Three lower bounds compared for a particle on the 3-sphere

(a) A particle on the unit 3-sphere has H = −∇² + V with V = cos²θ (ħ²/2m = 1), where θ is the angle from a pole. E₀ is its lowest energy. Bound E₀ by a solvable potential, by a factorization and by Temple's inequality.
(b) As in (a), with V = 9 cos²θ.

Bounds are rounded outwards (lower ones down, upper ones up), and energy variances are rounded up. Gaps, percentages and ratios of misses come from the rounded numbers as printed.

(a) The ground state has no node, so work among functions of θ alone. Here ∇²ψ = ψ″ + 2ψ′ cot θ, with weight sin²θ. With c = cos θ ∈ [−1, 1], V = c².

Without V, level n is n(n + 2). Since
  V = c² ≥ 0
min–max gives E₀ ≥ 0.

For real W(θ), integrating ‖ψ′ + Wψ‖² by parts gives H = A†A + U, with A = d/dθ + W and U = V + div W − W², where div W = W′ + 2W cot θ. As A†A ≥ 0, E₀ ≥ inf U, and a number lies under U if the difference can be written with no negative term. With W = ac sin θ, U = a²c⁴ + (−a² + 4a + 1)c² − a, and inf U is largest near a = −0.242. For W = −(6c/25) sin θ,
  div W = 6/25 − 24c²/25 and W² = 36c²/625 − 36c⁴/625
  U = 36c⁴/625 − 11c²/625 + 6/25
  U − 149/625 = 36c⁴/625 − 11c²/625 + 1/625 = (36/625)(c² − 1/6)² + c²/625 ≥ 0
so E₀ ≥ 149/625 = 0.2384.

Let E₁ be the next level in this sector. Without V, level n is n(n + 2). Since
  V = c² ≥ 0
min–max gives E₁ ≥ 3. If E₁ ≥ ρ, then (H − E₀)(H − ρ) ≥ 0, so a state of mean energy η < ρ and variance σ² gives Temple's bounds η − σ²/(ρ − η) ≤ E₀ ≤ η.

For ψ = 1 − c²/8, Hψ = 1/4 − c⁴/8. Averaging over the normalized measure, ⟨cⁿ⁺²⟩/⟨cⁿ⟩ = (n + 1)/(n + 4) and odd moments vanish, so ⟨c²⟩ = 1/4, ⟨c⁴⟩ = 1/8, ⟨c⁶⟩ = 5/64 and ⟨c⁸⟩ = 7/128. Then
  ‖ψ‖² = ⟨c⁴/64 − c²/4 + 1⟩ = 1/512 − 1/16 + 1 = 481/512
  (ψ, Hψ) = ⟨c⁶/64 − c⁴/8 − c²/32 + 1/4⟩ = 5/4096 − 1/64 − 1/128 + 1/4 = 933/4096
  ‖Hψ‖² = ⟨c⁸/64 − c⁴/16 + 1/16⟩ = 7/8192 − 1/128 + 1/16 = 455/8192
so η = (933/4096)/(481/512) = 933/3848 and σ² = (455/8192)/(481/512) − (933/3848)² < 0.000334. Thus E₀ ≥ 933/3848 − 0.000334/(3 − 933/3848) > 0.242342.

So 0.242342 ≤ E₀ ≤ 0.242464, a gap of 0.050% of the zero-point energy. Numerically (uncertified) E₀ ≈ 0.2424288. On the same scale the lower bounds 0.000000, 0.238400 and 0.242342 miss it by 100%, 1.7% and 0.036%, and the upper by 0.015%. Here Temple's inequality comes 0.0040288/0.0000868 ≈ 46 times closer than the factorization.

(b) With c = cos θ ∈ [−1, 1], V = 9c².

Without V, level n is n(n + 2). Since
  V = 9c² ≥ 0
min–max gives E₀ ≥ 0.

With W = ac sin θ, U = a²c⁴ + (−a² + 4a + 9)c² − a, and inf U is largest near a = −1.72. For W = −(5c/3) sin θ,
  div W = 5/3 − 20c²/3 and W² = 25c²/9 − 25c⁴/9
  U = 25c⁴/9 − 4c²/9 + 5/3
  U − 89/54 = 25c⁴/9 − 4c²/9 + 1/54 = (8/3)(c² − 1/12)² + c⁴/9 ≥ 0
so E₀ ≥ 89/54 > 1.648.

Without V, level n is n(n + 2). Since
  V = 9c² ≥ 0
min–max gives E₁ ≥ 3.

For ψ = 1 − 2c²/3, (H − 2)ψ = −6c⁴ + 5c² − 2/3. Averaging over the normalized measure, ⟨cⁿ⁺²⟩/⟨cⁿ⟩ = (n + 1)/(n + 4) and odd moments vanish, so ⟨c²⟩ = 1/4, ⟨c⁴⟩ = 1/8, ⟨c⁶⟩ = 5/64 and ⟨c⁸⟩ = 7/128. Then
  ‖ψ‖² = ⟨4c⁴/9 − 4c²/3 + 1⟩ = 1/18 − 1/3 + 1 = 13/18
  (ψ, (H − 2)ψ) = ⟨4c⁶ − 28c⁴/3 + 49c²/9 − 2/3⟩ = 5/16 − 7/6 + 49/36 − 2/3 = −23/144
  ‖(H − 2)ψ‖² = ⟨36c⁸ − 60c⁶ + 33c⁴ − 20c²/3 + 4/9⟩ = 63/32 − 75/16 + 33/8 − 5/3 + 4/9 = 53/288
so η = 2 + (−23/144)/(13/18) = 185/104 and σ² = (53/288)/(13/18) − (23/104)² < 0.206. Thus E₀ ≥ 185/104 − 0.206/(3 − 185/104) > 1.610.

So 1.648 ≤ E₀ ≤ 1.779, a gap of 7.4% of the zero-point energy. Numerically (uncertified) E₀ ≈ 1.7697. On the same scale the lower bounds 0.000, 1.648 and 1.610 miss it by 100%, 6.9% and 9.0%, and the upper by 0.53%. Here the factorization comes 0.1597/0.1217 ≈ 1.3 times closer than Temple's inequality.